Inner projections for two particles in a three-dimensional trap, with van der Waals repulsion

Two particles in ℝ³ have H = ½(p₁² + p₂² + r₁² + r₂²) + V in oscillator units, with V = 10/r⁶ at distance r. E is the lowest level with relative angular momentum 0 (as for bosons) and an unexcited centre of mass.

Bounds are rounded outwards (lower ones down, upper ones up). Gaps come from the printed numbers.

Write the state as f(r) times the free exp(−r²/4). On f, H = 3 + K + V, and means ⟨…⟩ have the weight r² exp(−r²/2). Here Krᵏ = k rᵏ − k(k + 1) rᵏ⁻², so Kr = −2/r + r and Kr² = −6 + 2r². Its levels are 0, 2, 4, … ⟨Krᵏ⟩ = 0 and ⟨r⟩ = μ = 2√(2/π) ≈ 1.595769 give ⟨r⁻¹⟩ = (1/2)μ, ⟨r²⟩ = 3, ⟨r³⟩ = 4μ, ⟨r⁴⟩ = 15, ⟨r⁵⟩ = 24μ, ⟨r⁶⟩ = 105, ⟨r⁷⟩ = 192μ, ⟨r⁸⟩ = 945, ⟨r⁹⟩ = 1920μ and ⟨r¹⁰⟩ = 10395.

Schwarz's inequality gives V ≥ |g⟩⟨g|/⟨g²/V⟩ for any g. Choosing g = (K − ε)f makes this weaker repulsion solvable: it lifts as many of K's levels above ε as the quadratic form G = ⟨fg⟩ + ⟨g²/V⟩ has negative directions. Try f = 1, with Kf = 0 and 1/V = r⁶/10:
⟨r⁶f²⟩ = ⟨r⁶⟩ = 105.
So G = (21/2)ε² − ε, negative from 0 to 0.095. Hence E − 3 ≥ 0.095.

At ε = 0.954, one level must be lifted:
f = 1 − 1.6r + 0.042r²
g = 3.2/r − 1.206 − 0.0736r + 0.043932r²
⟨fg⟩ ≈ ⟨3.2/r − 6.326 + 1.9904r + 0.11104r² − 0.0733824r³ + 0.00184514r⁴⟩ ≈ −0.70416
⟨g²/V⟩ ≈ ⟨1.024r⁴ − 0.77184r⁵ + 0.0983396r⁶ + 0.0458688r⁷ − 0.0100547r⁸ − 0.000646679r⁹ + 0.000193002r¹⁰⟩ ≈ 0.70223.
G ≈ −0.00193 < 0, so E − 3 ≥ 0.954. Bazley's projection on 1, 2, 4, 8 and 16 of K's eigenfunctions gives 0.095, 0.282, 0.746, 1.019 and 1.031.

Building f from the first n of 1, r, r², …, with Rayleigh–Ritz in r², r³, r⁴, …, encloses E − 3. Gaps are relative to V's shift of this level, about 1.05.
n | lower | upper | gap | time
2 | 0.81 | 1.32 | 49% | 7 ms
3 | 0.95 | 1.15 | 19% | 9 ms
4 | 0.95 | 1.10 | 14% | 10 ms
6 | 1.017 | 1.083 | 6.3% | 20 ms
8 | 1.041 | 1.059 | 1.7% | 30 ms
12 | 1.0490 | 1.0535 | 0.43% | 60 ms
16 | 1.0503 | 1.0520 | 0.16% | 0.099 s
24 | 1.05114 | 1.05128 | 0.013% | 0.27 s
So 4.05114 ≤ E ≤ 4.05128.